Glauber dynamics of the Blume–Capel model on the diamond lattice

Every site of the diamond lattice (each site has 4 neighbours) has a spin +, 0 or −. A configuration's weight has a factor 2/3 per bond that is ++ or −− (its inverse if +−). At rate 1 each site is redrawn given the rest. Bound the generator's least nonzero decay rate Δ, for all large periodic systems whose sides are multiples of 6 cells.

All bounds and ranges are rounded outwards (lower limits down, upper ones up). The percentage width comes from the printed bounds.

Dobrushin's bound. A one-site difference between two coupled copies heals at rate 1. It spreads to a neighbour no faster than its influence, the total variation by which it changes that neighbour's law. So Δ ≥ 1 − Σ influence. Throughout, outside neighbours are treated as independent, even if shared or adjacent, which only adds cases. A site's law, as one neighbour (the partner) changes, with one row for each value of its odds, up to symmetry:
other neighbours | odds +:0:− without the partner | odds if the partner is +, 0, − | influence (decimals rounded up)
+0− | 1:1:1 | 4:6:9, 1:1:1, 9:6:4 | 5/19
++− | 4:6:9 | 16:36:81, 4:6:9, 1:1:1 | 110/399
++0 | 16:36:81 | 64:216:729, 16:36:81, 4:6:9 | 0.2489
+++ | 64:216:729 | 256:1296:6561, 64:216:729, 16:36:81 | 1620/8113
Here 1 − (4·110/399) is about −0.10, so it fails.

Pairs. Minus the generator is a sum H of projectors hₓ = 1 − (conditional average over site x), which commute unless adjacent, so H² ≥ H + Σ{h,h′} over bonds. Also {h,h′} ≥ −c(h + h′), with c the two sites' maximal correlation given the rest. The largest distinct values:
their odds without each other | joint weights | c²
16:36:81, 4:6:9 | [[64,144,324], [216,324,486], [729,729,729]] | 0.0501
16:36:81, 1:1:1 | [[64,96,144], [216,216,216], [729,486,324]] | 0.0520
4:6:9, 4:6:9 | [[16,36,81], [36,54,81], [81,81,81]] | 0.0608
4:6:9, 1:1:1 | [[16,24,36], [36,36,36], [81,54,36]] | 0.0643
4:6:9, 9:6:4 | [[16,16,16], [36,24,16], [81,36,16]] | 0.0585
1:1:1, 1:1:1 | [[4,6,9], [6,6,6], [9,6,4]] | 25/361
So c ≤ 5/19. Then 1 − (4·5/19) is −1/19, so it fails.

The coefficient of h may depend on the other sites, which h leaves alone. An exact check shows {h,h′} + ah + a′h′ ≥ 0 with these a, listed by the site's odds without its partner, for partner +, 0, −:
64:216:729 → 0.244, 0.177, 0.141; 81:36:16 → 0.193, 0.209, 0.266; 729:216:64 → 0.141, 0.177, 0.244; 16:36:81 → 0.266, 0.209, 0.193; 4:6:9 → 0.278, 0.233, 0.244; 9:6:4 → 0.244, 0.233, 0.278; 1:1:1 → 0.274, 0.244, 0.274
Over its bonds, a site's a add up, for example, to 0.193 + 0.233 + 2·0.274 = 0.974 amid ++0−; 2·0.244 + 2·0.244 = 0.976 amid ++−−; 3·0.233 + 0.274 = 0.973 amid +000; 0.244 + 0.244 + 2·0.244 = 0.976 amid +00−; 0.193 + 0.233 + 2·0.274 = 0.974 amid +0−−; 4·0.244 = 0.976 amid 0000; 3·0.233 + 0.274 = 0.973 amid 000−. The largest possible sum is 0.976, so Δ ≥ 0.024.

Clusters. A semidefinite program shares the products in H² among the bonds and the connected sets of k sites, so that each set's Σb{h,h′} + Σah is ≥ 0 for every boundary. Then Δ ≥ 1 − Σa, summed over the sets that contain a site.
k | shapes | boundary cases | Δ ≥ (each a constant) | Δ ≥ (each a depends on the neighbours) | unknowns in the latter | seconds
2 | 1 | 28 | fails (≈ −0.053) | 0.0277 | 21 | 0.05
3 | 1 | 168 | fails (≈ −0.026) | 0.0524 | 74 | 2
Without the positive products of non-neighbours, k = 3 gives 0.0465.

Upper bound. Δ ≤ ⟨H²⟩/⟨H⟩ for any test function. Take Σεₓuₓ, with u = 1, 0, −1 on +, 0, − and ε alternating in sign. With dₓ = hₓuₓ, the ratio is 1 + 2Σ_bonds Re(ε*ε′)⟨dd′⟩/Σ_sites |ε|²⟨d²⟩. Each average lies between its extremes over all boundary conditions of a surrounding patch:
patch | ⟨d²⟩ | ⟨dd′⟩ | Δ ≤
8 sites (0.04 s) | 0.383 to 0.588 | 0.068 to 0.135 | 0.538
10 sites (0.7 s) | 0.393 to 0.585 | 0.07 to 0.135 | 0.522
Per cell, the last is 1 + (−8·0.07)/(2·0.585). So 0.0524 ≤ Δ ≤ 0.522, a width of 90% of the upper bound.